Is RbOH linear or bent?

Let ρ be the departure of the Rb–O–H angle of RbOH from 180°, in radians, and model the bend as motion in a whole plane with radius ρ. In cm⁻¹,

H = −20.4∇² + V, V = 1623ρ² − 312ρ⁴ + 59ρ⁶.

V was fitted to CCSD(T)/def2-TZVPP energies along a relaxed scan to ρ = 1.4 (rms error 0.8 cm⁻¹), and K = 20.4 comes from the mass-weighted length of that path's inner part; the rounded numbers define H. Its levels E(n, ℓ) have n radial nodes and angular momentum ℓ. Bound γ = 1 − 4[E(0,1) − E(0,0)]/[E(1,0) − E(0,0)], which is −1 for a harmonic linear molecule and +1 for a rigidly bent one. All claims are about this model, not about experiment.

Bounds, including derived ones, are rounded outwards (lower ones down, upper ones up). Slacks come from the printed numbers.

V is lowest at 180°, with harmonic quantum 2√(20.4·1623) = 363.9. Put t = ρ². The uncertainty relation in sector ℓ is ⟨−∇²⟩⟨t⟩ ≥ (ℓ + 1)², so a line under V(t) gives a bound. V exceeds its tangent at t = b by (−312 + 118b + 59t)(t − b)², which is nonnegative only for b ≥ 2.64. For ℓ = 0, b = 2.6441 gives −0.03 + 2√(20.4·1210.5355), so E(0,0) ≥ 314. For ℓ = 1, b = 2.645 gives −0.77 + 4√(20.4·1210.8164), so E(0,1) ≥ 627. For ℓ = 2, b = 2.645 gives −0.77 + 6√(20.4·1210.8164), so E(0,2) ≥ 942.

From above, the radial function ρ^p exp(−kt) has ⟨tʲ⟩ = (p + 1)…(p + j)/(2k)ʲ and kinetic energy 2Kk(1 + ℓ²/p), or 2Kk at ℓ = 0. For ℓ = 0, p = 0 and k = 4.28 give kinetic energy 174.6240 and ⟨V⟩ = 189.6028 − 8.5160 + 0.5644, so E(0,0) ≤ 356.276. For ℓ = 1, p = 1 and k = 4.19 give kinetic energy 341.9040 and ⟨V⟩ = 387.3508 − 26.6574 + 2.4062, so E(0,1) ≤ 705.004. For ℓ = 2, p = 2 and k = 4.1 give kinetic energy 501.840 and ⟨V⟩ = 593.780 − 55.681 + 6.420, so E(0,2) ≤ 1046.36.

Barta's bound, the least local energy Hψ/ψ of a nodeless radial function, can follow the shape of V. The function exp(−2.2299t)(1 + 0.194t)^(−11) has local energy

(356.094 + 139.641t + 16.4791t² − 16.2437t³ + 11.1496t⁴ + 2.22052t⁵)/(1 + 0.194t)²,

which dips to 356.094 at t = 0 and 356.109 at t = 0.71. The table gives its minimum, checked by Sturm's theorem, and each bound's slack, which is its distance to the opposite bound in the last row of the final table, relative to the zero-point energy 356.2.

ℓ | Barta's function | bound | slack | slack of the tangent | slack from above
0 | exp(−2.2299t)(1 + 0.194t)^(−11) | 356.09 | 0.042% | 12% | 0.010%
1 | ρ exp(−2.3218t)(1 + 0.199t)^(−10) | 703.6 | 0.37% | 22% | 0.028%
2 | ρ² exp(−2.1501t)(1 + 0.193t)^(−11) | 1046.02 | 0.046% | 29% | 0.049%

E(1,0) has a node, so Barta's bound does not reach it. Write V = −842.886 + 1491.33ρ² + (77.4 + 59ρ²)(ρ² − 3.3)², and replace the square of R = ρ² − 3.3 by RPR ≤ R², where P projects on N states of the oscillator in front (and likewise for ρR, with ρ times those states), as Bazley and Fox do. That lowers every level and leaves a finite matrix. With Ritz values from above, in N + 2 states:

N | E(0,0) | E(0,1) | E(0,2) | E(1,0) | γ | time
1 | [250, 357] | [589, 705] | [932, 1047] | [364, 1040] | [−259, 0] | 10 ms
2 | [356.200, 356.240] | [704.830, 704.906] | [1046.095, 1046.185] | [971, 1040] | [−1.27, −1.03] | 10 ms
3 | [356.23925, 356.23990] | [704.9036, 704.9057] | [1046.1796, 1046.1841] | [1038.91, 1039.04] | [−1.04296, −1.04255] | 10 ms
4 | [356.23988, 356.23990] | [704.90565, 704.90566] | [1046.1840, 1046.1841] | [1039.0245, 1039.0310] | [−1.04262, −1.04259] | 10 ms
5 | [356.23989, 356.23990] | [704.90565, 704.90566] | [1046.1840, 1046.1841] | [1039.0309, 1039.0310] | [−1.04260, −1.04259] | 10 ms

So in this model RbOH is close to the linear limit. E(1,0) − E(0,2), which is zero for an oscillator, lies in [−7.1532, −7.1530].

Gaps and ratios use the printed bounds unless stated. Intermediate decimals and uncertified values are each rounded from full precision. The verdict uses the row N = 5.